Two protons and seven neutrons in the 0g9/2 shell with a schematic force: bounds on the lowest I = 21/2, T = 5/2 level

Two protons and seven neutrons occupy one j = 9/2 orbit, a finite basis of 20 states. In MeV,
H = 2 n₀ − 3 n₁ + 2 n₃ − 3 n₄ + n₅ + 2 n₆ + n₇ − 2 n₈ − 3 n₉,
where n_J counts the pairs of angular momentum J = 0, …, 9 (isospin 1 for even J, 0 for odd). Bound E, the lowest of the 21 levels with total spin I = 21/2 and isospin T = 5/2.

Bounds are rounded outwards (lower ones down, upper ones up), and the certificate's collected terms down. Gaps and percentages come from the printed numbers.

⟨H⟩ depends only on the mean n_J ≥ 0, so minimizing it under any conditions that every state obeys bounds E from below. There are 9·8/2 = 36 pairs, so E ≥ 36·(−3) = −108. Written as a sum over pairs, T² fixes Y = n₀ + n₂ + n₄ + n₆ + n₈ at T(T + 1)/2 + 3·9·7/8 = 28. Likewise I² fixes X = 2 n₁ + 6 n₂ + 12 n₃ + 20 n₄ + 30 n₅ + 42 n₆ + 56 n₇ + 72 n₈ + 90 n₉ at I(I + 1) + 9·7·j(j + 1) = 483/4 + 6237/4 = 1680. These sum rules give −100.31, at n₄ = 264/13, n₈ = 100/13 and n₉ = 8.

The square of the rank-k multipole operator (k = 2, …, 9) can't be negative. Recoupled into pairs, it is G_k = 9 + 2 Σ R_k(J) n_J ≥ 0, with R_k(J) = −10(−1)^J{9/2 9/2 J; 9/2 9/2 k} (a 6j symbol). The isovector one (k ≥ 1) is G′_k = 27 + 2 (Σ_(J even) − 3 Σ_(J odd)) R_k(J) n_J ≥ 0. The SO(5) quasi-spin Casimir gives n₀ = [(9 − v)(17 − v)/4 + t(t + 1) − 35/4]/10 at seniority v and reduced isospin t. State counting allows (v, t) = (3, 3/2), (3, 1/2), (5, 3/2) and (5, 1/2), with n₀ = 8/5, 13/10, 7/10 and 2/5, so 2/5 ≤ n₀ ≤ 8/5.

Of these 19 inequalities the minimum violates seven. Each step imposes the violated one that raises the bound most. Only the closest runners-up are named, and bounds come from the unrounded minima.
1. G₄ = 9 + (2574 n₀ + 1534 n₁ + 39 n₂ − 1041 n₃ − 1051 n₄ − 51 n₅ + 984 n₆ + 664 n₇ − 1116 n₈ + 324 n₉)/1287 is −12.2 there. Imposing G₄ ≥ 0 gives E ≥ −76.75, at n₀ ≈ 4.38, n₄ ≈ 14.25, n₈ ≈ 9.38 and n₉ = 8. In its place, G₈ (which was −8.7) would give −85.74, G′₄ (which was −2.3) would give −95.89 and G′₁ (which was −29) would give −96.80.
2. G₅ = 9 − (858 n₀ + 338 n₁ − 247 n₂ − 387 n₃ − 17 n₄ + 339 n₅ + 104 n₆ − 376 n₇ + 204 n₈ − 36 n₉)/429 is −3.0 there. Imposing G₅ ≥ 0 gives E ≥ −73.11, at n₀ ≈ 2.98, n₄ ≈ 14.78, n₆ ≈ 2.44, n₈ ≈ 7.80 and n₉ = 8. In its place, n₀ ≤ 8/5 would give −75.51, G₇ (which was −7.5) would give −76.51 and G′₁ (which was −29) would give −76.65.
3. G′₁ = 27 − (198 n₀ − 570 n₁ + 174 n₂ − 450 n₃ + 118 n₄ − 234 n₅ + 30 n₆ + 78 n₇ − 90 n₈ + 486 n₉)/99 is −29.5 there. Imposing G′₁ ≥ 0 gives E ≥ −70.32, at n₀ ≈ 1.31, n₁ ≈ 2.07, n₄ ≈ 12.54, n₆ ≈ 4.25, n₈ ≈ 9.91 and n₉ ≈ 5.93. In its place, n₀ ≤ 8/5 would give −70.80.
4. G′₂ = 27 + (66 n₀ − 174 n₁ + 43 n₂ − 69 n₃ + n₄ + 57 n₅ − 32 n₆ + 96 n₇ − 12 n₈ − 108 n₉)/33 is −8.05 there. Imposing G′₂ ≥ 0 gives E ≥ −69.03, at n₀ ≈ 2.03, n₁ ≈ 2.07, n₂ ≈ 3.56, n₄ ≈ 8.82, n₆ ≈ 1.14, n₈ ≈ 12.46 and n₉ ≈ 5.93. In its place, G₈ (which was −1.9) would give −69.68.
5. Imposing n₀ ≤ 8/5 gives E ≥ −67.13, at n₀ = 8/5, n₁ ≈ 2.07, n₂ ≈ 4.44, n₄ ≈ 8.13, n₆ ≈ 1.43, n₈ ≈ 12.40 and n₉ ≈ 5.93. In its place, G₃ (which was −1.8) would give −68.72.
6. G₃ = 9 − (6006 n₀ + 4550 n₁ + 2093 n₂ − 555 n₃ − 2429 n₄ − 2709 n₅ − 1120 n₆ + 1568 n₇ + 2940 n₈ − 1764 n₉)/3003 is −2.0 there. Imposing G₃ ≥ 0 gives E ≥ −67.03, at n₀ = 8/5, n₁ ≈ 1.99, n₂ ≈ 3.48, n₄ ≈ 9.04, n₆ ≈ 1.94, n₇ ≈ 0.221, n₈ ≈ 11.93 and n₉ ≈ 5.79.
Now all 19 hold, and G₅ is no longer tight. For a certificate, subtract the conditions with rounded multipliers, collect terms, and give all 36 pairs the lowest coefficient:
H ≥ H − 3.17 G₄ − 0.0631 G′₁ − 0.622 G′₂ − 4.44 (8/5 − n₀) − 0.0495 G₃ − 2.92 (Y − 28) − 0.0262 (X − 1680)
≥ 71.1988 − 3.8388 n₀ − 3.8395 n₁ − 3.8384 n₂ + 5.2542 n₃ − 3.8390 n₄ − 0.9286 n₅ − 3.8403 n₆ − 3.8366 n₇ − 3.8404 n₈ − 3.8398 n₉
≥ 71.1988 − 36·3.8404 ≥ −67.06. The unrounded certificate, which isn't printed, proves the stronger −67.03.
Leaving out one group at a time, the linear program falls to −86.80 without the even-rank G_k, to −69.41 without the G′_k, to −68.72 without seniority and to −67.13 without the odd-rank G_k.

Trial states in this sector bound E from above. One of greatest G₂, with n_J ≈ 1.01, 0.71, 3.62, 0.99, 5.38, 1.08, 6.84, 1.62, 11.15, 3.60, gives E ≤ −30.95. The best I = 21/2, T = 5/2 vector in 79 determinants (30 ms), with n_J ≈ 0.97, 0.62, 2.74, 0.86, 6.57, 1.30, 6.62, 1.90, 11.10, 3.31, gives E ≤ −33.60. The best vector's excess of 33.46 MeV over −67.06 comes from the certificate's terms (multiplier times value in the unrounded state), led by 3.17·2.91 for G₄ (28%), 0.622·14.1 for G′₂ (26%), 9.0946·0.861 for n₃ (23%), 2.9118·1.30 for n₅ (11%) and 4.44·0.626 for (8/5 − n₀) (8%).

For O of the form a†a†a† (T1) or a†a†a (T2), the three-body terms of O†O + OO† ≥ 0 cancel, which leaves 49 matrix conditions on the n_J, of size ≤ 10. Step 6 violates 25, above all T2 at rank 3/2 and isospin 1/2. That one implies 19 n₀ − 5 n₁ − 2 n₂ + 11 n₃ + 5 n₄ + 27 n₅ + 79 n₆ + 17 n₇ − 58 n₈ + 32 n₉ ≥ 0, where step 6 has −291, and this cut alone gives −63.13. With all 49, a minimum (uncertified) has n_J ≈ 1.06, 0.85, 2.48, 0.55, 7.91, 1.12, 5.56, 1.59, 11.00, 3.89.
conditions | E ≥ | gap | time
sum rules | −100.31 | 719% | <1 ms
linear program | −67.03 | 360% | 3 ms
+ T1 | −50.84 | 186% | 20 ms
+ T2 | −42.90 | 100% | 50 ms
Gaps to the upper bound are shares of the 9.28 MeV of binding below −24.32, the mean energy of all T = 5/2 states. So −42.90 ≤ E ≤ −33.60 MeV, with the lower bound from the T2 row, whose own certificate isn't printed.

Nearby spins have these numbers of levels, two lower bounds and upper bound.
I | levels | linear program | + T1, T2 | E ≤
13/2 | 32 | −68.91 | −43.83 | −33.28
15/2 | 30 | −68.52 | −43.67 | −33.21
17/2 | 28 | −68.08 | −43.45 | −33.93
19/2 | 24 | −66.25 | −43.20 | −33.30
21/2 | 21 | −67.03 | −42.90 | −33.60
23/2 | 16 | −65.10 | −42.54 | −32.97
25/2 | 13 | −64.44 | −42.07 | −34.57
27/2 | 9 | −61.07 | −41.38 | −32.69
The lowest T = 5/2 level lies at or below −34.57. Run on all 19 possible spins, listed or not, the linear program excludes none. Adding T1 and T2 excludes no more.